Mean inverse distances in the exact ground state of masses 2, 1 and ∞ and charges −1, −1 and 4

In the 3D continuum (ħ = 1), three particles with masses 2, 1 and ∞ and charges −1, −1 and 4 have
H = p₁²/4 + p₂²/2 + 1/r₁₂ − 4/r₁₃ − 4/r₂₃.
E is the bottom of the spectrum, with particle 3 fixed. Bound ⟨1/r₁₂⟩ and ⟨1/r₂₃⟩ in the ground state.

Final and intermediate bounds are rounded outwards (lower ones down, upper ones up), with their coefficients rounded in the safe direction and ⟨r₁₂⟩ up. Percentages come from the printed numbers.

1. A trial state. Any state's mean energy bounds E from above. Put r₁₂ = x + y, r₁₃ = x + z, r₂₃ = y + z, with volume r₁₂r₁₃r₂₃ dx dy dz. For the weight exp(−αx − βy − γz), let Π = αβγ. In units of 1/Π³, the overlap (the integral of 1) is 2(α + β + γ)(αβ + αγ + βγ) − 4Π, and the integral of 1/r₁₂ is 2α²β² + (α + β + γ)Π. By parts, ψ = e^(−F) has ⟨p²⟩ = ⟨∇²F⟩/2. Take ψ = exp(r₁₂/2 − 7r₁₃ − 7r₂₃/2).
ψ² has (α, β, γ) = (13, 6, 21), Π = 1638 and overlap 2·40·477 − 4·1638 = 31608. 1/r₁₂ gives 2·78² + 65520 = 77688, 1/r₁₃ gives 2·273² + 65520 = 214578 and 1/r₂₃ gives 2·126² + 65520 = 97272.
Then p₁² gives −(1/2)·77688 + 7·214578 = 1463202 and p₂² gives −(1/2)·77688 + (7/2)·97272 = 301608. The kinetic energy is (1/4)·1463202 + (1/2)·301608 = 1033209/2 and the net attraction is −77688 + 4·214578 + 4·97272 = 1169712.
Multiplying the exponents by λ gives ⟨H⟩ ≤ 16.3442λ² − 37.0068λ. At λ ≈ 1.132, E ≤ −37.0068²/(4·16.3442) ≤ −20.947. That's below the threshold −16, so a ground state exists.

2. Bazley's bound. Without 1/r₁₂ the ground state is exp(−8r₁₃ − 4r₂₃), at −16 − 8 = −24, and the next level is 6 higher. The bare ground state has ⟨r₁₂⟩ = 3/16 + 3/8 − (3·8² + 7·8·4 + 3·4²)/(2·12³) = 185/432, so by Cauchy–Schwarz 1/r₁₂ is at least 1/(185/432) times its projector. That lifts this one state and leaves the next level where it is.
E ≥ −24 + min(1/(185/432), 6) = −4008/185 ≥ −21.665.

3. Varying the repulsion. The ground state is a trial state for H + s/r₁₂, so a lower bound L on that gives s⟨1/r₁₂⟩ ≥ L + 20.947.
s = −1: L = −24, so ⟨1/r₁₂⟩ ≤ 3.06.
s = −0.5: L = −24 + min((1/2)/0.4283, 6) ≥ −22.833, so ⟨1/r₁₂⟩ ≤ 3.78.
s = 0.8: L = −24 + min(1.8/0.4283, 6) ≥ −19.798, so ⟨1/r₁₂⟩ ≥ 1.43.
s = 1.5: L = −24 + min(2.5/0.4283, 6) ≥ −18.163, so ⟨1/r₁₂⟩ ≥ 1.85.
s = 2.8: L = −24 + min(3.8/0.4283, 6) = −18, so ⟨1/r₁₂⟩ ≥ 1.05.

4. Varying particle 2's attraction. The same works for H + s/r₂₃. For 1s exponents a and b, ⟨r₁₂⟩ = 3/(2a) + 3/(2b) − (3a² + 7ab + 3b²)/(2(a + b)³).
s = −2: the exponent becomes 6 and ⟨r₁₂⟩ ≤ 0.3217; L = −16 − 6²/2 + min(1/0.3217, 12) ≥ −30.892, so ⟨1/r₂₃⟩ ≤ 4.98.
s = −1: the exponent becomes 5 and ⟨r₁₂⟩ ≤ 0.3631; L = −16 − 5²/2 + min(1/0.3631, 9.375) ≥ −25.746, so ⟨1/r₂₃⟩ ≤ 4.80.
s = 1: the exponent becomes 3 and ⟨r₁₂⟩ ≤ 0.5422; L = −16 − 3²/2 + min(1/0.5422, 3.375) ≥ −18.656, so ⟨1/r₂₃⟩ ≥ 2.29.
s = 2: the exponent becomes 2 and ⟨r₁₂⟩ ≤ 0.7795; L = −16 − 2²/2 + min(1/0.7795, 1.5) ≥ −16.718, so ⟨1/r₂₃⟩ ≥ 2.11.

5. The virial theorem. The kinetic energy is T = −E ≥ 20.947, and dilating the bare bound −24 limits the attraction to 2√(24T). The repulsion is the attraction less 2T, and that limit falls for T > 6, so ⟨1/r₁₂⟩ ≤ 2(√(24·20.947) − 20.947) ≤ 2.95.

Result: 1.85 ≤ ⟨1/r₁₂⟩ ≤ 2.95 and 2.29 ≤ ⟨1/r₂₃⟩ ≤ 4.80. The trial state has 2.78 and 3.48, and the widths are 39.6% and 72.1% of those, against 3.4% for the energy. A large basis gives 2.75 and 3.37 (uncertified).

Second case. Three particles with masses 2, 1 and ∞ and charges −1/2, −1 and 4 have
H = p₁²/4 + p₂²/2 + 1/(2r₁₂) − 2/r₁₃ − 4/r₂₃.

1. A trial state. Take ψ = exp(r₁₂/2 − 13r₁₃/2 − 13r₂₃/2).
ψ² has (α, β, γ) = (12, 12, 26), Π = 3744 and overlap 2·50·768 − 4·3744 = 61824. 1/r₁₂ gives 2·144² + 187200 = 228672, 1/r₁₃ gives 2·312² + 187200 = 381888 and 1/r₂₃ gives 2·312² + 187200 = 381888.
Then p₁² gives −(1/2)·228672 + (13/2)·381888 = 2367936 and p₂² gives −(1/2)·228672 + (13/2)·381888 = 2367936. The kinetic energy is (1/4)·2367936 + (1/2)·2367936 = 1775952 and the net attraction is −(1/2)·228672 + 2·381888 + 4·381888 = 2176992.
Multiplying the exponents by λ gives ⟨H⟩ ≤ 28.7260λ² − 35.2127λ. At λ ≈ 0.6129, E ≤ −35.2127²/(4·28.7260) ≤ −10.791. That's below the threshold −8, so a ground state exists.

2. Bazley's bound. Without 1/(2r₁₂) the ground state is exp(−4r₁₃ − 4r₂₃), at −4 − 8 = −12, and the next level is 3 higher. The bare ground state has ⟨r₁₂⟩ = 35/(16·4) = 35/64, so by Cauchy–Schwarz 1/(2r₁₂) is at least (1/2)/(35/64) times its projector.
E ≥ −12 + min((1/2)/(35/64), 3) = −388/35 ≥ −11.086.

3. Varying the repulsion. The ground state is a trial state for H + s/r₁₂, so a lower bound L on that gives s⟨1/r₁₂⟩ ≥ L + 10.791.
s = −0.5: L = −12, so ⟨1/r₁₂⟩ ≤ 2.42.
s = −0.25: L = −12 + min((1/4)/0.5469, 3) ≥ −11.543, so ⟨1/r₁₂⟩ ≤ 3.01.
s = 0.6: L = −12 + min(1.1/0.5469, 3) ≥ −9.989, so ⟨1/r₁₂⟩ ≥ 1.33.
s = 1.1: L = −12 + min(1.6/0.5469, 3) ≥ −9.075, so ⟨1/r₁₂⟩ ≥ 1.56.
s = 1.9: L = −12 + min(2.4/0.5469, 3) = −9, so ⟨1/r₁₂⟩ ≥ 0.942.

4. Varying particle 2's attraction. The same works for H + s/r₂₃.
s = −2: the exponent becomes 6 and ⟨r₁₂⟩ ≤ 0.463; L = −4 − 6²/2 + min((1/2)/0.463, 3) ≥ −20.921, so ⟨1/r₂₃⟩ ≤ 5.07.
s = −0.8: the exponent becomes 4.8 and ⟨r₁₂⟩ ≤ 0.5030; L = −4 − 4.8²/2 + min((1/2)/0.5030, 3) ≥ −14.526, so ⟨1/r₂₃⟩ ≤ 4.67.
s = 0.8: the exponent becomes 3.2 and ⟨r₁₂⟩ ≤ 0.6183; L = −4 − 3.2²/2 + min((1/2)/0.6183, 3) ≥ −8.312, so ⟨1/r₂₃⟩ ≥ 3.09.
s = 2: the exponent becomes 2 and ⟨r₁₂⟩ ≤ 0.8565; L = −4 − 2²/2 + min((1/2)/0.8565, 1.5) ≥ −5.417, so ⟨1/r₂₃⟩ ≥ 2.68.

5. The virial theorem. The kinetic energy is T = −E ≥ 10.791, and dilating the bare bound −12 limits the attraction to 2√(12T). The repulsion is the attraction less 2T, and that limit falls for T > 3, so ⟨1/r₁₂⟩ ≤ 2(√(12·10.791) − 10.791)/(1/2) ≤ 2.36.

Result: 1.56 ≤ ⟨1/r₁₂⟩ ≤ 2.36 and 3.09 ≤ ⟨1/r₂₃⟩ ≤ 4.67. The trial state has 2.27 and 3.79, and the widths are 35.2% and 41.7% of those, against 2.7% for the energy. A large basis gives 2.27 and 3.85 (uncertified).